A particle in a wavy disc with the harmonics 2, 3 and 4

A hard wall follows (1.25ρ cos t, ρ sin t), with ρ = 1 + 0.2 cos 2t + 0.05 cos 3t + 0.05 cos 4t. Bound the lowest eigenvalue λ of the continuum −∇² inside.

Bounds, including those on the sums u and v, are rounded outwards (lower ones down, upper ones up). Percentages come from the printed bounds.

The area is 1.278125π, so Faber–Krahn gives λ ≥ 4.524. In polar coordinates, these two sums solve −∇²ψ = k²ψ exactly, for k = 2.27 and 2.4:

u = J₀(2.27r) − 0.05 J₁(2.27r) cos θ + 0.8 J₂(2.27r) cos 2θ + 0.29 J₃(2.27r) cos 3θ + 0.6 J₄(2.27r) cos 4θ
v = J₀(2.4r) − 0.2 J₁(2.4r) cos θ + 0.72 J₂(2.4r) cos 2θ + 0.06 J₃(2.4r) cos 3θ + 0.32 J₄(2.4r) cos 4θ

Along the part of the wall that symmetry doesn't repeat, with each term rounded to three decimals and left out if that gives zero:

t | r, θ | u on the wall | v on the wall
0° | 1.625, 0.0° | −0.399 − 0.003 + 0.344 + 0.118 + 0.140 = 0.200 | −0.402 + 0.005 + 0.279 + 0.026 + 0.085 = −0.007
15° | 1.523, 12.1° | −0.374 − 0.008 + 0.338 + 0.089 + 0.079 = 0.124 | −0.396 − 0.014 + 0.286 + 0.020 + 0.049 = −0.055
30° | 1.282, 24.8° | −0.228 − 0.017 + 0.251 + 0.023 − 0.011 = 0.018 | −0.285 − 0.056 + 0.227 + 0.005 − 0.007 = −0.116
45° | 1.035, 38.7° | 0.029 − 0.021 + 0.074 − 0.024 − 0.032 = 0.026 | −0.041 − 0.078 + 0.070 − 0.006 − 0.021 = −0.076
60° | 0.881, 54.2° | 0.224 − 0.017 − 0.089 − 0.036 − 0.016 = 0.066 | 0.158 − 0.066 − 0.086 − 0.008 − 0.011 = −0.013
75° | 0.832, 71.5° | 0.289 − 0.009 − 0.209 − 0.027 + 0.005 = 0.049 | 0.226 − 0.037 − 0.202 − 0.006 + 0.003 = −0.016
90° | 0.850, 90.0° | 0.265 − 0.269 + 0.018 = 0.014 | 0.201 − 0.260 + 0.012 = −0.047
105° | 0.904, 108.5° | 0.194 + 0.009 − 0.233 + 0.033 + 0.006 = 0.009 | 0.128 + 0.036 − 0.223 + 0.008 + 0.004 = −0.047
120° | 0.988, 125.8° | 0.087 + 0.016 − 0.102 + 0.047 − 0.024 = 0.024 | 0.018 + 0.062 − 0.097 + 0.011 − 0.016 = −0.022
135° | 1.115, 141.3° | −0.064 + 0.019 + 0.079 + 0.028 − 0.042 = 0.020 | −0.132 + 0.070 + 0.074 + 0.007 − 0.027 = −0.008
150° | 1.282, 155.2° | −0.228 + 0.017 + 0.251 − 0.023 − 0.011 = 0.006 | −0.285 + 0.056 + 0.227 − 0.005 − 0.007 = −0.014
165° | 1.436, 167.9° | −0.335 + 0.012 + 0.351 − 0.082 + 0.067 = 0.013 | −0.372 + 0.031 + 0.305 − 0.018 + 0.042 = −0.012
180° | 1.500, 180.0° | −0.365 + 0.009 + 0.375 − 0.108 + 0.114 = 0.025 | −0.392 + 0.019 + 0.320 − 0.024 + 0.070 = −0.007

A fine grid with a bound on the second derivative proves u ≥ 0.0042 and v ≤ −0.0059 on the whole wall. As v(0) = 1, a nodal domain of v lies inside, so λ ≤ 2.4² = 5.76. If u were negative somewhere inside, that nodal domain would have the level 2.27², and so by Faber–Krahn an area of at least 1.122π. For r ≤ 0.4, |Jₘ(x)| ≤ (x/2)ᵐ/m! gives u ≥ J₀(0.908) − 0.111 > 0. The remaining area 1.118125π is too small. So u is positive, and by Barta λ ≥ 2.27² = 5.1529. Linear programs for the coefficients, which must leave a margin for the gaps in the grid, give:

highest order | lower | upper | gap/upper | time
0 | 2.19 | 8.38 | 74% | 0.2 s
1 | 2.36 | 8.01 | 71% | 0.3 s
2 | 4.82 | 5.86 | 18% | 0.3 s
4 | 5.20 | 5.70 | 8.8% | 0.5 s
7 | 5.33 | 5.53 | 3.6% | 0.8 s
11 | 5.406 | 5.450 | 0.81% | 1.0 s
17 | 5.417 | 5.439 | 0.40% | 1.5 s

The best lower bound, 5.417, beats Faber–Krahn by 20%.